Weighted clusters for the spin-1/2 Heisenberg model on a partly triangle-decorated Union Jack lattice, J = (1, 0.8, 1, 0.5)

Spins 1/2 sit on the infinite Union Jack lattice with an extra site joined to both ends of each bond of one kind. Its 2D cell has six sites (A, B, C1 to C4), and A(1,0) is A shifted by (1,0) cells. Each cell's 14 bonds form four symmetry classes:
class 1, J₁ = 1: A–A(1,0), A–A(0,1) (original bonds, making a connected net)
class 2, J₂ = 0.8: A–B, A–B(1,0), A–B(0,−1), A–B(1,−1) (original bonds, making a connected net)
class 3, J₃ = 1: A–C1, A–C2, A–C3, A–C4(1,−1) (making four-arm stars)
class 4, J₄ = 0.5: B–C1, B–C2(0,1), B–C3(−1,0), B–C4 (making four-arm stars)
H = Σ J Sᵢ·Sⱼ counts each bond once, with ħ = 1. Bound the ground-state energy per site, e.

Bounds are rounded outwards (lower ones down, upper ones up). Gaps and percentages come from the printed numbers.

Let c₁, c₂, c₃, c₄ be the means of ⟨S·S⟩ over each class. Then e = (1/3)c₁ + (8/15)c₂ + (2/3)c₃ + (1/3)c₄. Adding angular momenta shows 4c₁ + 4c₃ ≥ −5/2 on an eight-arm star, 4c₁ + 4c₂ + 4c₃ ≥ −7/2 on a twelve-arm star and c₂ + c₃ + c₄ ≥ −3/4 on a triangle (A, B, C1). Multiplying by 1/30, 0.05 and 1/3 and summing gives e ≥ −0.5084.

Any state bounds e from above. These repeat a unit along the given cell vectors, perhaps with commuting or disjoint gates on top, so that interval arithmetic can evaluate them on the infinite lattice.
optimized unit | repeated by | e ≤
twelve unentangled spins | (1,1) (1,−1) | −0.2744
twelve spins with 28 commuting gates exp(−iθSᶻSᶻ), one a bond, in local axes | (1,1) (1,−1) | −0.3427
one 12-site cluster | (1,1) (1,−1) | −0.3311
one 16-site and one 8-site cluster joined by three 4-site gates | (2,0) (0,2) | −0.3413

For Anderson's cluster bound, spread one cell's total couplings, 2 for c₁, 3.2 for c₂, 4 for c₃ and 2 for c₄, over the matching terms in a cluster, to make an operator W. Averaged over its symmetry copies, ⟨W⟩ = 6e in the ground state, so e ≥ λ/6 for its lowest eigenvalue λ. The weights can be tuned, and other terms added with weights that cancel over equivalent places, since neither changes that average. These are six of 50 clusters tried with tuned weights, each the best trade-off of bound and simplicity in its size range, except V, picked as a weaker contrast:
I, A with six of its twelve neighbours: A, C1, C2, B, B(0,−1), A(0,1), A(0,−1)
II, A with seven of its twelve neighbours: A, A(−1,0), B, B(0,−1), C1, C2, A(0,1), A(0,−1)
III, a class-3 bond with nine of its eleven neighbours: A, C1, B, A(−1,0), A(0,1), B(1,0), B(0,−1), C2, C3, A(1,0), A(0,−1)
IV, A with its twelve neighbours: A, B, B(1,0), B(0,−1), B(1,−1), A(1,0), A(−1,0), A(0,1), A(0,−1), C1, C2, C3, C4(1,−1)
V, B with its eight neighbours and four further sites: B, A, A(−1,0), A(0,1), A(−1,1), C1, C4, C2(0,1), C3(−1,0), B(1,0), B(−1,0), B(0,1), B(0,−1)
VI, a class-2 bond with twelve of its 15 neighbours and one further site: A, B, A(−1,1), A(−1,0), A(0,1), B(1,0), B(0,−1), A(1,0), A(0,−1), B(1,−1), C1, C4(1,−1), C2, C3, A(1,−1)

The table has certified lower bounds on e, with the number of free weights in brackets. The gap is from a row's best bound to the best trial state's energy, relative to that energy's magnitude, 0.3427.
cluster | sites | bonds by class | equal weights | tuned weights | added pair terms | added four-site terms | gap | seconds
I | 7 | 2+4+2+2 | −0.6079 | −0.4477 (1) | none free | none free | 31% | <0.1
II | 8 | 3+6+2+2 | −0.6135 | −0.4377 (3) | −0.4377 (4) | −0.4377 (10) | 28% | 0.2
III | 11 | 4+9+3+3 | −0.5689 | −0.4036 (7) | −0.4036 (16) | not run | 18% | 0.6
IV | 13 | 4+12+4+4 | −0.5477 | −0.3896 (1) | none free | none free | 14% | 0.7
V | 13 | 4+12+4+4 | −0.5590 | −0.5225 (1) | none free | none free | 52% | 0.8
VI | 15 | 8+14+4+4 | −0.5509 | −0.3896 (7) | −0.3880 (17) | not run | 13% | 17
On VI, tuned weights close 77% of the gap from −0.5509 and added pair terms 0.77%. The 11 sites of III beat the 13 of V by 0.1189.

Number the sites of IV from 1 to 13. Each row's terms share its weight evenly.
for | terms | equal weight | mean in a ground state of that W | tuned weight
c₁ | 1–6, 1–7, 1–8, 1–9 | 2 | −0.253 | 2
c₂ | 1–2, 1–3, 1–4, 1–5 | 16/15 | 0.206 | 3.2
c₂ | 2–7, 2–8, 3–6, 3–8, 4–7, 4–9, 5–6, 5–9 | 32/15 | −0.342 | 0
c₃ | 1–10, 1–11, 1–12, 1–13 | 4 | −0.319 | 4
c₄ | 2–10, 3–12, 4–11, 5–13 | 2 | −0.497 | 2
Equal weights let c₂ be −0.342 on 2–7 but 0.206 on the equivalent 1–2. Tuning gives these two terms the weights 0 and 0.80, and both means become −0.003 in a mixture of the tuned W's lowest states. For total Sᶻ = 1/2, 3/2, 5/2, 7/2, 9/2, W's lowest levels are −2.3377, −2.3377, −2.3377, −2.3052, −2.2616, and no other sector goes below the least of them. With these rounded weights, interval Cholesky factorization proves W ≥ −2.3378, so e ≥ −0.3897. The table's −0.3896 comes from a separate certificate, with the weights tuned to seven decimals.

The best lower bound is the table's entry for VI with added pair terms, whose certificate isn't printed. So −0.3880 ≤ e ≤ −0.3427, which is 0.0683 to 0.1136 below the unentangled state's −0.2744.
uncertified mean | optimum of cluster VI | best trial state | difference × coefficient in e
c₁ | −0.2855 | −0.2352 | 0.0168
c₂ | −0.0045 | −0.0273 | −0.0122
c₃ | −0.1863 | −0.2868 | −0.0670
c₄ | −0.4986 | −0.1760 | 0.1075
The last column adds up to 0.0451, which differs from cluster VI's gap of 0.0453 owing to rounding.

Retuning cluster IV, without added terms, at other values of J₃ gives these bounds, beside its uncertified means:
J₃ | e ≥ | c₁ | c₂ | c₃ | c₄
0.25 | −0.3811 | −0.36 | −0.03 | 0.03 | −0.74
0.5 | −0.3771 | −0.37 | −0.02 | 0.02 | −0.75
0.75 | −0.3751 | −0.37 | −0.004 | 0.004 | −0.75
1.25 | −0.4278 | −0.24 | 0.004 | −0.27 | −0.37
1.5 | −0.4773 | −0.22 | −0.002 | −0.32 | −0.26
2 | −0.5890 | −0.21 | −0.02 | −0.35 | −0.14
Used as a trial state at another J₃, the original ground state has energy e + ((2/3)c₃)(J₃ − 1), which can't be below that row's bound. Since e ≤ −0.3427, J₃ = 2 gives c₃ ≥ (−0.5890 + 0.3427)/(2/3) ≥ −0.370 and J₃ = 0.25 gives c₃ ≤ (−0.3811 + 0.3427)/(−0.5) ≤ 0.077.